Testing a local energy with a kink for a quadratic-plus-sextic potential on the line

(a) A particle on the line has H = −d²/dx² + V with V = 9x⁶ − x²/4 (ħ²/2m = 1). E₀ is its lowest energy. It is claimed that ξ = exp(2|x| − 25x²/8 + 3|x|³/4) has Hξ/ξ ≥ C = 9/4 for x ≠ 0, and hence that E₀ ≥ C. Check the argument and its conclusion.
(b) As in (a), with V = 9x⁶ − x²/2, ξ = exp(2|x| − 25x²/8 + 19|x|³/24) and C = 13/6.
(c) As in (a), with V = 9x⁶ − 2x², ξ = exp(2|x| − 23x²/8 + 17|x|³/24) and C = 7/4.

Bounds are rounded outwards (lower ones down, upper ones up). Gaps and percentages come from the rounded numbers as printed.

(a) The ground state has no node, so work among even states. By symmetry all formulas are written for x > 0.

With W = −ξ′/ξ = −9x²/4 + 25x/4 − 2 and U = V + W′ − W²,
  W′ = 25/4 − 9x/2 and W² = 81x⁴/16 − 225x³/8 + 769x²/16 − 25x + 4
  U = 9x⁶ − 81x⁴/16 + 225x³/8 − 773x²/16 + 41x/2 + 9/4
  U − 9/4 = x(x − 3/4)²(9x³ + 27x²/2 + 81x/8 + 18013/512) + (275/512)x(x − 23/20)² ≥ 0
so the premise is right. But W jumps from 2 to −2 at the origin, which adds −4δ(x) to U. The argument proves only H + 4δ(x) ≥ 9/4.

The state ψ = e^(−ax²/2) has ⟨xⁿ⁺²⟩/⟨xⁿ⟩ = (n + 1)/(2a), and kinetic energy a/2. So ⟨H⟩ = a/2 + 135/(8a³) − 1/(8a), which has a minimum near a = 3.15, and a = 3 gives E₀ ≤ 3/2 + 5/8 − 1/24 = 25/12 < 2.084. That is less than C, so the conclusion is false.

A valid lower bound. For real W(x), integrating ‖ψ′ + Wψ‖² by parts gives H = A†A + U, with A = d/dx + W and U = V + W′ − W² (W(0) = 0 leaves no boundary term). As A†A ≥ 0, E₀ ≥ inf U, and a number lies under U if the difference can be written with no negative term. With W = bx³ + ax, U = (9 − b²)x⁶ − 2abx⁴ + (−a² + 3b − 1/4)x² + a, and inf U is largest near a = 1.82 and b = 1.76. For W = 9x³/5 + 9x/5,
  W′ = 27x²/5 + 9/5 and W² = 81x⁶/25 + 162x⁴/25 + 81x²/25
  U = 144x⁶/25 − 162x⁴/25 + 191x²/100 + 9/5
  U − 9/5 = 144x⁶/25 − 162x⁴/25 + 191x²/100 = (144/25)x²(x² − 9/16)² + 7x²/80 ≥ 0
so E₀ ≥ 9/5 = 1.8.

So 1.800 ≤ E₀ ≤ 2.084, a gap of 15% of the zero-point energy (1.95). Numerically (uncertified) E₀ ≈ 1.9382. On the same scale the lower bound misses it by 7.1%, and the upper by 7.5%. C = 2.25 lies above the numerical E₀ by 16% of that scale.

(b) With W = −ξ′/ξ = −19x²/8 + 25x/4 − 2 and U = V + W′ − W²,
  W′ = 25/4 − 19x/4 and W² = 361x⁴/64 − 475x³/16 + 777x²/16 − 25x + 4
  U = 9x⁶ − 361x⁴/64 + 475x³/16 − 785x²/16 + 81x/4 + 9/4
  U − 13/6 = (x − 3/4)²(9x⁴ + 27x³/2 + 611x²/64 + 2948x/81 + 4/27) + 197x³/10368 + 109x²/9216 ≥ 0
so the premise is right. But W jumps from 2 to −2 at the origin, which adds −4δ(x) to U. The argument proves only H + 4δ(x) ≥ 13/6.

The state ψ = e^(−ax²/2) has ⟨xⁿ⁺²⟩/⟨xⁿ⟩ = (n + 1)/(2a), and kinetic energy a/2. So ⟨H⟩ = a/2 + 135/(8a³) − 1/(4a), which has a minimum near a = 3.13, and a = 3 gives E₀ ≤ 3/2 + 5/8 − 1/12 = 49/24 < 2.042. That is less than C, so the conclusion is false.

A valid lower bound. With W = kx³ + bx² + ax, U = (9 − k²)x⁶ − 2bkx⁵ − (2ak + b²)x⁴ − 2abx³ + (−a² + 3k − 1/2)x² + 2bx + a, and inf U is largest near a = 1.98, b = −0.677 and k = 2.48. For W = 19x³/8 − 9x²/16 + 31x/16,
  W′ = 57x²/8 − 9x/8 + 31/16 and W² = 361x⁶/64 − 171x⁵/64 + 2437x⁴/256 − 279x³/128 + 961x²/256
  U = 215x⁶/64 + 171x⁵/64 − 2437x⁴/256 + 279x³/128 + 735x²/256 − 9x/8 + 31/16
  U − 73/40 = (x − 1/5)²[(x − 4/5)²(215x²/64 + 601x/64 + 8581/2944) + (56307/29440)(x − 456/685)²] + 41x/5000 + 199/50000 ≥ 0
so E₀ ≥ 73/40 = 1.825.

So 1.825 ≤ E₀ ≤ 2.042, a gap of 11% of the zero-point energy (1.94). Numerically (uncertified) E₀ ≈ 1.8931. On the same scale the lower bound misses it by 3.5%, and the upper by 7.7%. C ≈ 2.1667 lies above the numerical E₀ by 14% of that scale.

(c) With W = −ξ′/ξ = −17x²/8 + 23x/4 − 2 and U = V + W′ − W²,
  W′ = 23/4 − 17x/4 and W² = 289x⁴/64 − 391x³/16 + 665x²/16 − 23x + 4
  U = 9x⁶ − 289x⁴/64 + 391x³/16 − 697x²/16 + 75x/4 + 7/4
  U − 7/4 = x(x − 3/4)²(9x³ + 27x²/2 + 683x/64 + 299279/9216) + (3481/9216)x(x − 267/236)² ≥ 0
so the premise is right. But W jumps from 2 to −2 at the origin, which adds −4δ(x) to U. The argument proves only H + 4δ(x) ≥ 7/4.

Take ψ = (1 + 3x²/2)φ with φ = e^(−9x²/4), so that ψ′/φ = −27x³/4 − 3x/2. Averaging over the normalized φ², ⟨xⁿ⁺²⟩/⟨xⁿ⟩ = (n + 1)/9, so ⟨x²⟩ = 1/9, ⟨x⁴⟩ = 1/27, ⟨x⁶⟩ = 5/243, ⟨x⁸⟩ = 35/2187 and ⟨x¹⁰⟩ = 35/2187. Then
  norm = ⟨9x⁴/4 + 3x² + 1⟩ = 1/12 + 1/3 + 1 = 17/12
  kinetic = ⟨729x⁶/16 + 81x⁴/4 + 9x²/4⟩ = 15/16 + 3/4 + 1/4 = 31/16
  potential = ⟨81x¹⁰/4 + 27x⁸ + 9x⁶/2 − 6x⁴ − 2x²⟩ = 35/108 + 35/81 + 5/54 − 2/9 − 2/9 = 131/324
and E₀ ≤ (31/16 + 131/324)/(17/12) = 3035/1836 < 1.654. That is less than C, so the conclusion is false.

A valid lower bound. With W = bx³ + ax, U = (9 − b²)x⁶ − 2abx⁴ + (−a² + 3b − 2)x² + a, and inf U is largest near a = 1.49 and b = 1.97. For W = 2x³ + 3x/2,
  W′ = 6x² + 3/2 and W² = 4x⁶ + 6x⁴ + 9x²/4
  U = 5x⁶ − 6x⁴ + 7x²/4 + 3/2
  U − 29/20 = 5x⁶ − 6x⁴ + 7x²/4 + 1/20 = 5x²(x² − 5/8)² + (1/4)(x² − 13/32)² + 179/20480 ≥ 0
so E₀ ≥ 29/20 = 1.45.

So 1.450 ≤ E₀ ≤ 1.654, a gap of 10% of the zero-point energy (1.98). Numerically (uncertified) E₀ ≈ 1.6122. On the same scale the lower bound misses it by 8.2%, and the upper by 2.1%. C = 1.75 lies above the numerical E₀ by 7.0% of that scale.